Ising model on the pyrochlore lattice, with J₁, J₂, J₃, J₃′, J₅ and h

The infinite pyrochlore lattice has sites (0,0,0), (1,1,0), (1,0,1), (0,1,1), repeated with periods (2,2,0), (2,0,2) and (0,2,2), with metric R² = x² + y² + z². Each site has a spin σ = ±1, and H = Σ J σᵢσⱼ − Σ h σᵢ, counting each pair once, with couplings labelled by symmetry class.

class | R² | example | pairs per site
1 | 2 | (0,0,0) to (1,1,0) | 3
2 | 6 | (0,0,0) to (2,−1,1) | 6
3 | 8 | (0,0,0) to (−2,2,0), no site at its midpoint | 3
3′ | 8 | (0,0,0) to (2,2,0), a site at its midpoint | 3
5 | 14 | (0,0,0) to (3,2,1) | 12

Bound the ground-state energy per site, E₀, for (J₁, J₂, J₃, J₃′, J₅, h) = (10, 10, −5, 9, 2, 3) and (8, 7, 5, 6, −2, 71).

With spatial averages M = ⟨σ⟩ and C = ⟨σᵢσⱼ⟩, the energy per site is E = 3J₁C₁ + 6J₂C₂ + 3J₃C₃ + 3J₃′C₃′ + 12J₅C₅ − hM. An inequality that holds in every state of a small cluster can be averaged over all the cluster's symmetry images. That makes it a linear constraint on these moments in any configuration, periodic or not. Below, a, b, c, … are the values on a cluster's sites, in order, and brackets give the classes of their pairs. Each step adds a constraint that the last optimum violates, and minimizes E again. The steps were picked from a wider search, with the final certificate known.

For (10, 10, −5, 9, 2, 3), E = −3M + 30C₁ + 60C₂ − 15C₃ + 27C₃′ + 24C₅. Term by term, E ≥ −159 at the moments (M, C₁, C₂, C₃, C₃′, C₅) = (1, −1, −1, 1, −1, −1).
On the pair a (0,0,0), b (2,2,0) [in class 3′], L₁ = ⟨(1−a)(1−b)⟩ = 1 − 2M + C₃′ ≥ 0. It was −2 at the last optimum; now linear programming gives E ≥ −156 at (0, −1, −1, 1, −1, −1).
On the 5-site cluster a (1,2,−1), b (0,0,0), c (1,1,0), d (3,2,1), e (2,0,2) [ac, bc in class 1; ab, cd, ce, de in 2; ad, be in 3′; ae, bd in 5], ⟨(a+b+c+d+e)²⟩ = 5 + 4C₁ + 8C₂ + 4C₃′ + 4C₅ ≥ 1, as the sum is odd, so L₂ = 1 + C₁ + 2C₂ + C₃′ + C₅ ≥ 0. It was −4; now E ≥ −57 at (1, −1, −1, 1, 1, 1).
On (0,0,0), (2,−1,1) [in class 2], L₃ = ⟨(1−a)(1−b)⟩ = 1 − 2M + C₂ ≥ 0. It was −2; now E ≥ −54 at (0, −1, −1, 1, 1, 1).
On a (2,1,−1), b (1,2,−1), c (0,0,0), d (1,1,0), e (2,2,0), f (1,0,1), g (0,1,1), add these lines, whose means follow the arrows:
  ab + ad + ae + bd + be + cd + cf + cg + de + df + dg + fg → 12C₁
  ac + af + bc + bg + ef + eg → 6C₂
  ag + bf + ce → 3C₃′
Over 2⁷ states the least sum is −3, so L₄ = 1 + 4C₁ + 2C₂ + C₃′ ≥ 0. It was −4; now E ≥ −50 at (0, 1/3, −1, 1, −1/3, 1).
On (2,−2,0), (0,0,0), (1,0,1) [bc in 1; ac in 2; ab in 3], (a−b+c)² ≥ 1 gives L₅ = 1 − C₁ + C₂ − C₃ ≥ 0. It was −4/3; now E ≥ −303/7 at (3/7, −1/7, −1/7, 1, −1/7, −3/7).
On (0,0,0), (−2,2,0), (1,0,1) [ac in 1; ab in 3; bc in 5], (b+c−a)² ≥ 1 gives L₆ = 1 − C₁ − C₃ + C₅ ≥ 0. It was −2/7; now E ≥ −42 at (0, 0, 0, 1, −1, 0).
The certificate is E + 42 = (3/2)L₁ + (39/2)L₂ + 6L₄ + 9L₅ + (9/2)L₆ + (3/2)(1 − C₃), in which no term is negative. From above, a search of periodic cells suggests σ = −1 only at (0,0,0), (−2,2,0), (3,3,0), (1,0,1), (0,1,1), (3,2,1), (2,3,1), (0,−2,2), (1,−1,2), (−2,0,2), (−1,1,2), (0,−1,3), (−1,0,3), (2,1,3), (1,2,3), (1,1,4), with periods (4,4,0), (4,0,4), (0,4,4) (32-site cell). Per cell 48 of 96, 96 of 192, 0 of 96, 96 of 96 and 192 of 384 pairs are antiparallel, which matches the optimum, so E₀ = −42.
Relative to the ordering energy (a uniformly random configuration’s energy minus this one’s), 42, the gap went 279%, 271%, 36%, 29%, 19%, 3.1%, 0, and dropping one constraint reopens it to 3.6% (L₁), 111% (L₂), 29% (L₄), 19% (L₅) or 3.1% (L₆). The simpler choice of σ = −1 only at (0,0,0), (1,1,0), (2,2,0), (0,4,0), (0,1,1), (2,3,1), (0,2,2), (1,3,2), with periods (2,0,2), (2,4,−2), (−2,4,2) (16-site cell) has moments (0, −1/6, −1/6, 1, 0, −1/6), so the certificate's nonzero terms are L₁ = 1 and L₂ = 1/3, and it lies (3/2)·1 + (39/2)·(1/3) = 8 above the lower bound.

For (8, 7, 5, 6, −2, 71), E = −71M + 24C₁ + 42C₂ + 15C₃ + 18C₃′ − 24C₅. With L₁ to L₆, E ≥ −770/9 at (1/9, 1/3, −7/9, −1, −7/9, 1).
On the tetrahedron a (0,0,0), b (2,2,0), c (0,1,1), d (2,0,2) [ac in 1; bc, cd in 2; bd in 3; ab, ad in 3′], ⟨(a+b+c+d−1)²⟩ = 5 − 8M + 2C₁ + 4C₂ + 2C₃ + 4C₃′ ≥ 1, so L₇ = 2 − 4M + C₁ + 2C₂ + C₃ + 2C₃′ ≥ 0. It was −20/9; now E ≥ −74 at (1, −1, 1, −1, 1, 1).
On the regular tetrahedron a (0,0,0), b (2,2,0), c (2,0,2), d (0,2,2) [bc, bd, cd in 3; ab, ac, ad in 3′], ⟨(a+b+c+d−1)²⟩ = 5 − 8M + 6C₃ + 6C₃′ ≥ 1, so L₈ = 2 − 4M + 3C₃ + 3C₃′ ≥ 0. It was −2; now E ≥ −563/8 at (1/8, 0, −3/4, −1, 1/2, 1).
On the tetrahedron a (0,0,0), b (2,3,1), c (3,1,2), d (1,2,3) [bc, bd, cd in 2; ab, ac, ad in 5], ⟨(b+c+d−a−1)²⟩ = 5 − 4M + 6C₂ − 6C₅ ≥ 1, so L₉ = 2 − 2M + 3C₂ − 3C₅ ≥ 0. It was −7/2; now E ≥ −64 at (1, −1, 1, −1/3, 1, 1).
On a (2,1,−1), b (0,0,0), c (2,2,0), d (1,0,1), e (0,1,1) [ac, bd, be, de in 1; ab, ad, cd, ce in 2; ae, bc in 3′], ⟨(a+b+c+d+e−2)²⟩ = 9 − 20M + 8C₁ + 8C₂ + 4C₃′ ≥ 1, so L₁₀ = 2 − 5M + 2C₁ + 2C₂ + C₃′ ≥ 0. It was −2; now E ≥ −646/13 at (7/13, −11/13, 9/13, −37/39, 1, 1).
On a (1,1,0), b (2,2,0), c (1,0,1), d (3,2,1), e (2,0,2), f (3,1,2), g (0,3,3), add:
  2g − 2(a + b + c + d + e + f) → −10M
  ab + ac + bd + ce + df + ef → 6C₁
  ad + ae + bc + bf + cf + de → 6C₂
  af + be + cd → 3C₃
  −(ag + bg + cg + dg + eg + fg) → −6C₅
Over 2⁷ states the least sum is −5, so L₁₁ = 5 − 10M + 6C₁ + 6C₂ + 3C₃ − 6C₅ ≥ 0. It was −132/13; now E ≥ −38 at (9/23, 17/69, −5/23, −1/23, −7/69, 13/69).
The certificate is E + 38 = 6L₇ + L₈ + 4L₉ + 3L₁₀ + 2L₁₁. Take σ = −1 only where 3x − z ≡ 0, 1, 7, 8 mod 10 (20-site cell). Per cell 24 of 60, 80 of 120, 32 of 60, 40 of 60 and 96 of 240 pairs are antiparallel, and the moments are (1/5, 1/5, −1/3, −1/15, −1/3, 1/5), so −38 ≤ E₀ ≤ −176/5. The gap, 3·(2/5) + 2·(4/5) = 14/5, comes from L₁₀ = 2/5 and L₁₁ = 4/5. The search did not close it.
Relative to the ordering energy, 176/5, the gap went 143%, 110%, 99.9%, 82%, 41%, 8.0%, and dropping one constraint widens it to 13% (L₇), 8.5% (L₈), 22% (L₉), 10% (L₁₀) or 41% (L₁₁). The simpler choice of σ = −1 only where z ≡ 0 mod 3 (12-site cell) has moments (1/3, 1/9, −1/3, 1/9, 1/9, 1/9), so the certificate's nonzero terms are L₇ = 4/9 and L₈ = 4/3, and it lies 6·(4/9) + 4/3 = 4 above the lower bound.

The searches whose results were kept took 2 s.